Quantum Max Cut on a graph with 10 vertices and 13 edges, with weights

On 10 qubits, hᵢⱼ = (1 − SWAPᵢⱼ)/2 projects on a singlet. Bound the top eigenvalue λ of Σ w hᵢⱼ over the 13 edges:
w = 3 on 4–5
w = 2 on 7–8, 7–10, 9–10
w = 1 on 1–2, 1–7, 2–3, 3–4, 3–5, 3–6, 3–10, 6–7, 8–9

Bounds are rounded outwards (lower ones down, upper ones up). Percentages come from the printed bounds, and the share of λ that the matching achieves is rounded down.

Any state's score bounds λ from below. A maximum cut, {1,2,5,6,8,10} | {3,4,7,9}, misses 1–2, 3–4, and scores 16/2 as a product state. Singlets on the matching 1–2, 3–6, 4–5, 7–8, 9–10 leave 1/4 on the other edges, and score 9 + 9/4 = 11.25.

From above, a star of d edges has Σh ≤ (d+1)/2, so the positive parts of 2⟨h⟩ − 1 form a fractional matching. Its dual, yᵢ + yⱼ ≥ w with y = 3 on {4}, 2 on {10} and 1 on {2,3,7,8} (0 elsewhere), gives λ ≤ (18 + 9)/2 = 13.5.

Squares of Hermitian operators are nonnegative, and expand by h² = h and {hᵢⱼ, hᵢₖ} = (hᵢⱼ + hᵢₖ − hⱼₖ)/2.
  (7 − 6h₁,₂ − 3h₂,₃)² = 49 − 39h₁,₂ − 24h₂,₃ − 9h₁,₃, weight 7
  (5 − (h₂,₃ + h₃,₄ + h₃,₅ + h₃,₁₀) − 3h₃,₆)² = 25 − 6(h₂,₃ + h₃,₄ + h₃,₅ + h₃,₁₀) − 15h₃,₆ − 0.5(h₂,₄ + h₂,₅ + h₂,₁₀ + h₄,₅ + h₄,₁₀ + h₅,₁₀) − 1.5(h₂,₆ + h₄,₆ + h₅,₆ + h₆,₁₀), weight 18
  (5 − 2(h₁,₇ + h₆,₇ + h₇,₈ + h₇,₁₀))² = 25 − 10(h₁,₇ + h₆,₇ + h₇,₈ + h₇,₁₀) − 2(h₁,₆ + h₁,₈ + h₁,₁₀ + h₆,₈ + h₆,₁₀ + h₈,₁₀), weight 2
  (8 − 2(h₁,₇ + h₆,₇) − 5h₇,₈ − 3h₇,₁₀)² = 64 − 18(h₁,₇ + h₆,₇) − 37.5h₇,₈ − 25.5h₇,₁₀ − 2h₁,₆ − 5(h₁,₈ + h₆,₈) − 3(h₁,₁₀ + h₆,₁₀) − 7.5h₈,₁₀, weight 14
  (7 − 4h₈,₉ − 5h₉,₁₀)² = 49 − 30h₈,₉ − 35h₉,₁₀ − 10h₈,₁₀, weight 9
  (5 − 2(h₃,₁₀ + h₇,₁₀) − 3h₉,₁₀)² = 25 − 11(h₃,₁₀ + h₇,₁₀) − 15h₉,₁₀ − 2h₃,₇ − 3(h₃,₉ + h₇,₉), weight 15
  (3 − 2(h₃,₄ + h₃,₅ + h₄,₅))² = 9 − 6(h₃,₄ + h₃,₅ + h₄,₅), weight 28
The weighted sum is ≥ 0, with constant 7×49 + 18×25 + 2×25 + 14×64 + 9×49 + 15×25 + 28×9 = 2807. Dropping non-edges, each coefficient of −h should reach 273w:
  1–2: 7×39 = 273
  1–7: 2×10 + 14×18 = 272, short by 1
  2–3: 7×24 + 18×6 = 276
  3–4, 3–5: 18×6 + 28×6 = 276
  3–6: 18×15 = 270, short by 3
  3–10: 18×6 + 15×11 = 273
  4–5: 18×0.5 + 28×6 = 177, short by 642
  6–7: 2×10 + 14×18 = 272, short by 1
  7–8: 2×10 + 14×37.5 = 545, short by 1
  7–10: 2×10 + 14×25.5 + 15×11 = 542, short by 4
  8–9: 9×30 = 270, short by 3
  9–10: 9×35 + 15×15 = 540, short by 6
Since h ≤ 1, λ ≤ (2807 + 661)/273 < 12.7033.

Diagonalization certifies 12.11683 ≤ λ ≤ 12.11684. Measured from the lower end, the stars are 11% off and these squares 4.8%. At level k of a hierarchy, a semidefinite program finds the best sum of squares of degree-k polynomials in Paulis or swaps:
  Pauli level 1 (37 moments): λ ≤ 15.7028, 30% off
  swap level 1 (471 moments, 0.1 s): λ ≤ 12.1400, 0.19% off
  Pauli level 2 (471 moments, 0.3 s): λ ≤ 12.1187, 0.015% off
  swap level 1 plus products of two edges (1230 moments, 2 s): λ ≤ 12.11684, <0.001% off

Uncertified ⟨h⟩ at swap level 1 (in brackets, the top eigenstate), for one edge of each symmetry class: 0.95 (0.96) on 1–2, 0.34 (0.31) on 1–7, 0.42 (0.41) on 2–3, 0.25 (0.25) on 3–4, 0.89 (0.91) on 3–6, 0.46 (0.45) on 3–10, 1.00 (1.00) on 4–5, 0.44 (0.43) on 6–7, 0.81 (0.81) on 7–8, 0.62 (0.62) on 7–10, 0.65 (0.65) on 8–9, 0.82 (0.81) on 9–10. The relaxation puts 7.506 on the 21 pairs within {1,2,3,7,8,9,10}, where a total spin ≥ 1/2 allows (7 − 1)(7 + 3)/8 = 7.5. That constraint alone gives 12.1396, closing 2% of the gap.

Total spin 5 scores 0. For each lower total spin S, the top eigenvalue, and its bound from swap level 1 with ⟨hS²⟩ = S(S+1)⟨h⟩ imposed:
  S = 4, irrep [9,1], dimension 10 − 1 = 9: 4.374; bound 4.375
  S = 3, irrep [8,2], dimension 45 − 10 = 35: 7.846; bound 7.847
  S = 2, irrep [7,3], dimension 120 − 45 = 75: 10.006; bound 10.193
  S = 1, irrep [6,4], dimension 210 − 120 = 90: 11.524; bound 11.618
  S = 0, irrep [5,5], dimension 252 − 210 = 42: 12.117; bound 12.126
Only S = 0 has a bound reaching λ.

By the printed squares alone, the matching achieves 11.25/12.7033 ≥ 88.5% of λ.